Li²⁺ in a spherical cavity with a screening cloud and a Robin wall: local-energy bounds

In atomic units, H = −½∇² − 3/r + 1 − (1/27)r² acts in the 3D continuum region r < 3, with ∂ψ/∂r = −½ψ at r = 3. The terms after the first two are the potential of a uniform cloud of charge −2 that fills the ball. Bound E, the lowest level with ℓ = 1, from both sides. Levels are counted within that sector.

Bounds are rounded outwards (lower ones down, upper ones up). Gaps come from the printed numbers.

Put r = 3x and write the radial function as r f(x). On 0 < x < 1,
  Hf = [−x f″ − 4f′ − (18 − 18x + 6x³)f]/(18x).
The boundary condition is f′(1) = −(5/2)f(1). If f > 0 inside, E lies between the extremes of the local energy e = Hf/f (Barta). For e to stay finite, f needs f′(0) = −(9/2)f(0) (the cusp).

For f = a₀ + a₁x + a₂x² that means 9a₀ + 2a₁ = 0 and 5a₀ + 7a₁ + 9a₂ = 0, so f = 18 − 81x + 53x². It has a zero between 0 and 1/2, since f(1/2) = −37/4, and gives no bound.

Degree 7 allows:
  f = 82 − 369x + 849x² − 1259x³ + 1261x⁴ − 825x⁵ + 317x⁶ − 54x⁷,
  f′ = −369 + 1698x − 3777x² + 5044x³ − 4125x⁴ + 1902x⁵ − 378x⁶,
  f″ = 1698 − 7554x + 15132x² − 16500x³ + 9510x⁴ − 2268x⁵,
  18x·Hf = −372x + 738x² + 2144x³ − 10146x⁴ + 15336x⁵ − 9222x⁶ − 888x⁷ + 3978x⁸ − 1902x⁹ + 324x¹⁰,
  e = (−186 + 369x + 1072x² − 5073x³ + 7668x⁴ − 4611x⁵ − 444x⁶ + 1989x⁷ − 951x⁸ + 162x⁹)/(738 − 3321x + 7641x² − 11331x³ + 11349x⁴ − 7425x⁵ + 2853x⁶ − 486x⁷).
Expand both polynomials in x^j(1 − x)^(9 − j):
j | numerator | denominator | ratio
0 | −186 | 738 | −0.252
1 | −1305 | 3321 | −0.393
2 | −2672 | 7641 | −0.350
3 | −2861 | 11160 | −0.256
4 | −3030 | 10836 | −0.280
5 | −2452 | 7308 | −0.336
6 | −1108 | 3474 | −0.319
7 | −276 | 1089 | −0.253
8 | −65 | 207 | −0.314
9 | −5 | 18 | −0.278
The denominators are positive, so f has no other zero and e is a weighted mean of the ratios. Rows 1 and 0 prove −0.393 ≤ E ≤ −0.252. Subdivision sharpens that to −0.328 ≤ E ≤ −0.252, with e least near x = 0.25.

The next level in the sector is Δ ≈ 1.05 higher. Polynomials fitted to flatten e about a numerical solution's energy, checked exactly, give:
degree | lower | upper | gap/Δ | seconds
4 | −1.3 | 0.5 | 1.7 | 0.008
6 | −0.37 | −0.24 | 0.12 | 0.01
8 | −0.3058 | −0.3028 | 0.0029 | 0.01
10 | −0.304341 | −0.304308 | 3.1e-5 | 0.03
13 | −0.304324335 | −0.304324305 | 2.9e-8 | 0.03

At E ≈ −0.3043 the eigenfunction's series begins 1 − 4.5x + 10.4x² − 16.3x³ + 19.0x⁴ − 17.5x⁵, and f/82 begins 1 − 4.5x + 10.4x² − 15.4x³ + 15.4x⁴ − 10.1x⁵. The printed f of degree 7 has ⟨r⟩ ≈ 1.792, against 1.779 for the eigenfunction (both uncertified). Its bounds are 0.072 Δ apart, while its mean energy is only 1.1e-4 Δ above E (from unrounded values).

The sector's lowest level of H + g/r is concave in g, with slope ⟨1/r⟩. Local-energy bounds put it above −0.2374 at g = 0.1, above −0.3733 at g = −0.1 and below −0.3043 at g = 0. The two chords give 0.669 ≤ ⟨1/r⟩ ≤ 0.690.